A lower bound worked in full for C₃H₃NO (SMILES O=C=NC=C), (4e, 4o)

The model geometry is planar Cs, with these bond lengths in Å: C1–O 1.16; C1–N 1.19; C2–N 1.37; C2–C3 1.33; C2–H1 1.08; C3–H2 1.08; C3–H3 1.07. Angles: N–C2–C3 125°, C1–N–C2 147°, O–C1–N 169°, H1–C2–C3 123°, H2–C3–C2 122°, H3–C3–C2 121°. Dihedrals: C1–N–C2–C3 0°, O–C1–N–C2 180°, N–C2–C3–H2 0°. H is the Coulomb Hamiltonian of 4 electrons in the 4 natural orbitals of a ¹A′ CASSCF/def2-SVP solution, with 16 inner orbitals (14 a′, 2 a″) kept full.

Orbitals (Cs labels; main atomic weights):
1 (a′): σ(C2–N); N 2p 41%, C2 2p 30%
2 (a″): π(C2–C3); C3 2p 52%, C2 2p 47%
3 (a″): π*(C2–C3); C3 2p 48%, C2 2p 48%
4 (a′): σ*(C2–N); C2 2p 36%, C2 2s 20%, N 2p 20%

With E_pq = Σ_σ a†_pσ a_qσ, and leaving out the constant energy of the nuclei and inner orbitals, H = Σ h_pq E_pq + ½ Σ (pq|rs)(E_pq E_rs − δ_qr E_ps). The integrals below, rounded to whole millihartrees (mEh), define this finite model, whose lower bounds say nothing about the continuum. Those not related to them by permutation symmetry are zero.
h₁₁ = −2382, h₂₂ = −1550, h₃₃ = −1303, h₄₄ = −1241, h₁₄ = 60, h₂₃ = 191
(11|11) = 769, (22|22) = 452, (33|33) = 482, (44|44) = 806, (11|22) = 354, (11|33) = 382, (11|44) = 754, (22|33) = 455, (22|44) = 390, (33|44) = 427
(12|12) = 9, (13|13) = 13, (14|14) = 183, (23|23) = 135, (24|24) = 14, (34|34) = 23
(11|14) = 58, (11|23) = −105, (12|13) = −11, (12|24) = −11, (12|34) = 13, (13|24) = 12, (13|34) = −16, (14|22) = −66, (14|23) = 31, (14|33) = −75, (14|44) = 19, (22|23) = 5, (23|33) = −3, (23|44) = −125, (24|34) = −17

Enclose its lowest singlet energy E by a trial state and a certificate short enough to check.

Energy bounds are rounded outwards (lower ones down, upper ones up), and floors on eigenvalues and the certificate's constant are rounded down. Gaps come from the printed energies.

The determinant Φ with occupations |2200⟩ has E₀ = 2h₁₁ + 2h₂₂ + (11|11) + (22|22) + 4(11|22) − 2(12|12) = −5245. These orthogonal functions have its spin:
E₃₂²Φ/2, with coupling to Φ (23|23) = 135, lies −2h₂₂ + 2h₃₃ − (22|22) + (33|33) − 4(11|22) + 4(11|33) + 2(12|12) − 2(13|13) = 628 above it
E₄₁²Φ/2, with coupling to Φ (14|14) = 183, lies −2h₁₁ + 2h₄₄ − (11|11) + (44|44) − 4(11|22) + 4(22|44) + 2(12|12) − 2(24|24) = 2453 above it
E₃₂E₄₁Φ, with squared norm 4 and coupling to Φ −2(13|24) + 4(14|23) = 100
E₃₁²E₄₂²Φ/4, with coupling to Φ 0
On Φ and these, H − E₀ has the lower triangle [0; 135, 628; 183, 0, 2453; 100, 98, 98, 7278; 0, 183, 135, 100, 3107]. The coefficients 1, −0.2, −0.07, −0.01, 0.02 give E ≤ −5245 − 43.8625/1.0457 ≤ −5286.94. Full CI, which is numerically exact, gives E ≤ −5287.720, so the correlation energy E₀ − E is 42.720 mEh.

On 4 electrons, H is a sum over pairs of K = (h + h′)/3 + v, where h and h′ act on the pair's two electrons and v is their repulsion. A singlet has on average 3 singlet and 3 triplet pairs. Each costs at least K's lowest eigenvalue for its spin (the D condition). The normalized pair 11 has 2×(−2382)/3 + 769 = −819.0, and 12 has (−2382 − 1550)/3 + 354 ± 9. Here are K's blocks, as rounded lower triangles, each with a floor on its eigenvalues that was proved by exact elimination.
Singlet 11, 14, 22, 23, 33, 44: [−819.0; 110.3, −270.7; 9.0, −15.6, −581.3; −15.6, 25.0, 97.1, −361.0; 13.0, −22.6, 135.0, 85.8, −386.7; 183.0, 55.2, 14.0, −24.0, 23.0, −21.3] ≥ −875.5
Singlet 12, 13, 24, 34: [−947.7; −52.3, −833.3; −57.0, 44.0, −526.3; 43.0, −71.0, −78.3, −398.0] ≥ −971.5
Triplet 12, 13, 24, 34: [−965.7; −30.3, −859.3; 35.0, −18.0, −554.3; −19.0, 39.0, −44.3, −444.0] ≥ −975.9
Triplet 14, 23: [−636.7; 1.0, −631.0] ≥ −636.9
So E ≥ −3×971.5 − 3×975.9 = −5842.2, a gap of 1298% of the correlation energy.

Holes give the Q condition. The full shell has the Fock elements F₁₁ = −2382 + 769 + 2×354 − 9 + 2×382 − 13 + 2×754 − 183 = 1162, F₂₂ = −1550 + 452 + 2×354 − 9 + 2×455 − 135 + 2×390 − 14 = 1142, F₃₃ = −1303 + 482 + 2×382 − 13 + 2×455 − 135 + 2×427 − 23 = 1536, F₄₄ = −1241 + 806 + 2×754 − 183 + 2×390 − 14 + 2×427 − 23 = 2487, F₁₄ = −118 and F₂₃ = −239, and the energy tr(h + F) = −149. Its 4 holes have −F for h and the same repulsion, and form 3 singlet and 3 triplet pairs.
Singlet 11, 14, 22, 23, 33, 44: [−5.7; 137.7, −279.3; 9.0, −15.6, −309.3; −15.6, 25.0, 119.7, −302.7; 13.0, −22.6, 135.0, 108.4, −542.0; 183.0, 82.5, 14.0, −24.0, 23.0, −852.0] ≥ −897.8
Singlet 12, 13, 24, 34: [−405.0; −36.3, −504.3; −37.7, 44.0, −805.7; 43.0, −51.7, −62.3, −891.0] ≥ −926.3
Triplet 12, 13, 24, 34: [−423.0; −14.3, −530.3; 15.7, −18.0, −833.7; −19.0, 19.7, −28.3, −937.0] ≥ −945.2
Triplet 14, 23: [−645.3; 1.0, −572.7] ≥ −645.4
So E ≥ −149 − 3×926.3 − 3×945.2 = −5763.5, a gap of 1114%.

Subtracting squares first does better. Let γ_pq = ⟨E_pq⟩ and Γ_pq,rs = Σ_στ ⟨a†_pσ a†_qτ a_sτ a_rσ⟩ = Γ_qp,sr = Γ_rs,pq in a real state, so that ⟨H⟩ = Σ h_pq γ_pq + ½ Σ (pr|qs) Γ_pq,rs. ‖B‖² is ⟨B†B⟩ summed over any spin components, P†_pq = a†_p↑a†_q↓ + a†_q↑a†_p↓ (one term if p = q), and σ_pq = a†_p σ a_q with Pauli's matrices.
s₁ = ‖P†₂₂ + 0.29P†₂₃ + 0.21P†₃₃‖² = 1.2123 − 1.0841γ₂₂ − 0.1282γ₃₃ − 0.7018γ₂₃ + 0.5Γ₂₂,₂₂ + 0.0841Γ₂₃,₂₃ + 0.0841Γ₂₃,₃₂ + 0.02205Γ₃₃,₃₃ + 0.58Γ₂₂,₂₃ + 0.21Γ₂₂,₃₃ + 0.1218Γ₂₃,₃₃
s₂ = ‖P†₁₄ − 0.08P†₂₂‖² = 2.0064 − γ₁₁ − 0.0064γ₂₂ − γ₄₄ + Γ₁₄,₁₄ + Γ₁₄,₄₁ + 0.0032Γ₂₂,₂₂ − 0.16Γ₁₄,₂₂
s₃ = ‖P†₁₁ + 0.85P†₁₄ + 0.07P†₄₄‖² = 2.4499 − 1.7225γ₁₁ − 0.7274γ₄₄ − 1.819γ₁₄ + 0.5Γ₁₁,₁₁ + 0.7225Γ₁₄,₁₄ + 0.7225Γ₁₄,₄₁ + 0.00245Γ₄₄,₄₄ + 1.7Γ₁₁,₁₄ + 0.07Γ₁₁,₄₄ + 0.119Γ₁₄,₄₄
s₄ = ‖P†₁₄ − 0.85P†₁₁ − 0.08P†₄₄‖² = 2.7289 − 1.7225γ₁₁ − 1.0064γ₄₄ + 1.86γ₁₄ + 0.36125Γ₁₁,₁₁ + Γ₁₄,₁₄ + Γ₁₄,₄₁ + 0.0032Γ₄₄,₄₄ − 1.7Γ₁₁,₁₄ + 0.068Γ₁₁,₄₄ − 0.16Γ₁₄,₄₄
s₅ = ‖σ₁₄ − 0.08σ₄₁ − 0.02σ₃₂‖² = 0.0192γ₁₁ + 0.0012γ₂₂ + 3γ₄₄ − 2.0128Γ₁₄,₁₄ − 1.0064Γ₁₄,₄₁ − 0.0008Γ₂₃,₂₃ − 0.0004Γ₂₃,₃₂ + 0.48Γ₁₁,₄₄ + 0.08Γ₁₂,₃₄ + 0.04Γ₁₂,₄₃ − 0.0064Γ₁₃,₂₄ − 0.0032Γ₁₃,₄₂
s₆ = ‖E₁₂ + 0.28E₂₁‖² = 0.0784γ₁₁ + γ₂₂ + 1.0784Γ₁₂,₂₁ + 0.56Γ₁₁,₂₂
s₇ = ‖E₁₄ + 0.09E₂₃ + 0.08E₄₁ + 0.07E₃₂‖² = 0.0064γ₁₁ + 0.0049γ₂₂ + 0.0081γ₃₃ + γ₄₄ + 1.0064Γ₁₄,₄₁ + 0.013Γ₂₃,₃₂ + 0.16Γ₁₁,₄₄ + 0.1544Γ₁₂,₄₃ + 0.1912Γ₁₃,₄₂ + 0.0126Γ₂₂,₃₃
s₈ = ‖E₁₃ − 0.49E₁₂‖² = 0.2401γ₂₂ + γ₃₃ − 0.98γ₂₃ + 0.2401Γ₁₂,₂₁ + Γ₁₃,₃₁ − 0.98Γ₁₂,₃₁
s₉ = ‖E₂₄ − 0.3E₂₁‖² = 0.09γ₁₁ + γ₄₄ − 0.6γ₁₄ + 0.09Γ₁₂,₂₁ + Γ₂₄,₄₂ − 0.6Γ₁₂,₂₄

In ⟨H⟩ − 315s₁ − 140.4s₂ − 174s₃ − 35s₄ − 206s₅ − 9.8s₆ − 301s₇ − 20.4s₈ − 30.1s₉, these coefficients change:
constant: −1.2123×315 − 2.0064×140.4 − 2.4499×174 − 2.7289×35 ≥ −1185.37
γ₁₁: −2382 + 140.4 + 1.7225×174 + 1.7225×35 − 0.0192×206 − 0.0784×9.8 − 0.0064×301 − 0.09×30.1 ≈ −1890.96
γ₂₂: −1550 + 1.0841×315 + 0.0064×140.4 − 0.0012×206 − 9.8 − 0.0049×301 − 0.2401×20.4 ≈ −1224.03
γ₃₃: −1303 + 0.1282×315 − 0.0081×301 − 20.4 ≈ −1285.46
γ₄₄: −1241 + 140.4 + 0.7274×174 + 1.0064×35 − 3×206 − 301 − 30.1 ≈ −1887.91
γ₁₄: 120 + 1.819×174 − 1.86×35 + 0.6×30.1 ≈ 389.47
γ₂₃: 382 + 0.7018×315 + 0.98×20.4 ≈ 623.06
Γ₁₁,₁₁: 384.5 − 0.5×174 − 0.36125×35 ≈ 284.86
Γ₁₂,₂₁: 9 − 1.0784×9.8 − 0.2401×20.4 − 0.09×30.1 ≈ −9.18
Γ₁₃,₃₁: 13 − 20.4 = −7.4
Γ₁₄,₁₄: 754 − 140.4 − 0.7225×174 − 35 + 2.0128×206 ≈ 867.52
Γ₁₄,₄₁: 183 − 140.4 − 0.7225×174 − 35 + 1.0064×206 − 1.0064×301 ≈ −213.72
Γ₂₂,₂₂: 226 − 0.5×315 − 0.0032×140.4 ≈ 68.05
Γ₂₃,₂₃: 455 − 0.0841×315 + 0.0008×206 ≈ 428.67
Γ₂₃,₃₂: 135 − 0.0841×315 + 0.0004×206 − 0.013×301 ≈ 104.68
Γ₂₄,₄₂: 14 − 30.1 = −16.1
Γ₃₃,₃₃: 241 − 0.02205×315 ≈ 234.05
Γ₄₄,₄₄: 403 − 0.00245×174 − 0.0032×35 ≈ 402.46
Γ₁₁,₁₄: 116 − 1.7×174 + 1.7×35 = −120.3
Γ₁₁,₂₂: 9 − 0.56×9.8 ≈ 3.51
Γ₁₁,₄₄: 183 − 0.07×174 − 0.068×35 − 0.48×206 − 0.16×301 = 21.4
Γ₁₂,₂₄: −22 + 0.6×30.1 = −3.94
Γ₁₂,₃₁: −22 + 0.98×20.4 ≈ −2.01
Γ₁₂,₃₄: 24 − 0.08×206 = 7.52
Γ₁₂,₄₃: 62 − 0.04×206 − 0.1544×301 ≈ 7.29
Γ₁₃,₂₄: 26 + 0.0064×206 ≈ 27.32
Γ₁₃,₄₂: 62 + 0.0032×206 − 0.1912×301 ≈ 5.11
Γ₁₄,₂₂: −22 + 0.16×140.4 ≈ 0.46
Γ₁₄,₄₄: 38 − 0.119×174 + 0.16×35 ≈ 22.89
Γ₂₂,₂₃: 10 − 0.58×315 = −172.7
Γ₂₂,₃₃: 135 − 0.21×315 − 0.0126×301 ≈ 65.06
Γ₂₃,₃₃: −6 − 0.1218×315 ≈ −44.37
Sharing each, unrounded, among its equal moments gives new integrals, and a new K.
Singlet 11, 14, 22, 23, 33, 44: [−690.93; 6.73, −605.82; 3.51, 0.33, −679.92; −15.56, 25.00, 24.74, −303.14; 13.00, −22.63, 65.06, 115.48, −388.86; 21.40, 107.99, 14.00, −24.04, 23.00, −453.68] ≥ −694.18
Singlet 12, 13, 24, 34: [−693.50; −2.16, −684.20; −3.06, 16.21, −663.41; 7.40, −26.09, −38.16, −607.79] ≥ −694.15
Triplet 12, 13, 24, 34: [−675.15; −0.15, −669.40; −0.88, 11.11, −631.21; 0.12, −5.91, −4.16, −653.79] ≥ −675.18
Triplet 14, 23: [−178.38; 1.00, −512.50] ≥ −512.51
So E ≥ −1185.37 − 3×694.18 − 3×675.18 = −5293.45, a gap of 13%, and with the short trial state −5293.45 ≤ E ≤ −5286.94.

What each square buys, with the weights optimized afresh each time:
square | E ≥ with those up to it | E ≥ with all but it
s₁ | −5566 | −5390.3
s₂ | −5501 | −5382.8
s₃ | −5356.2 | −5494
s₄ | −5338.1 | −5312.2
s₅ | −5328.5 | −5320.2
s₆ | −5318.0 | −5311.3
s₇ | −5307.3 | −5311.8
s₈ | −5298.1 | −5304.4
s₉ | −5293.4 | −5298.1

A semidefinite program over all squares of aa, a†a† and a†a (DQG) certifies −5288.905 (a gap of 2.8%, in 0.02 s). Adding T1 and T2′, the sums of two squares of cubic operators whose three-electron terms cancel, gives −5287.724 (a gap of 0.0094%, in 0.06 s).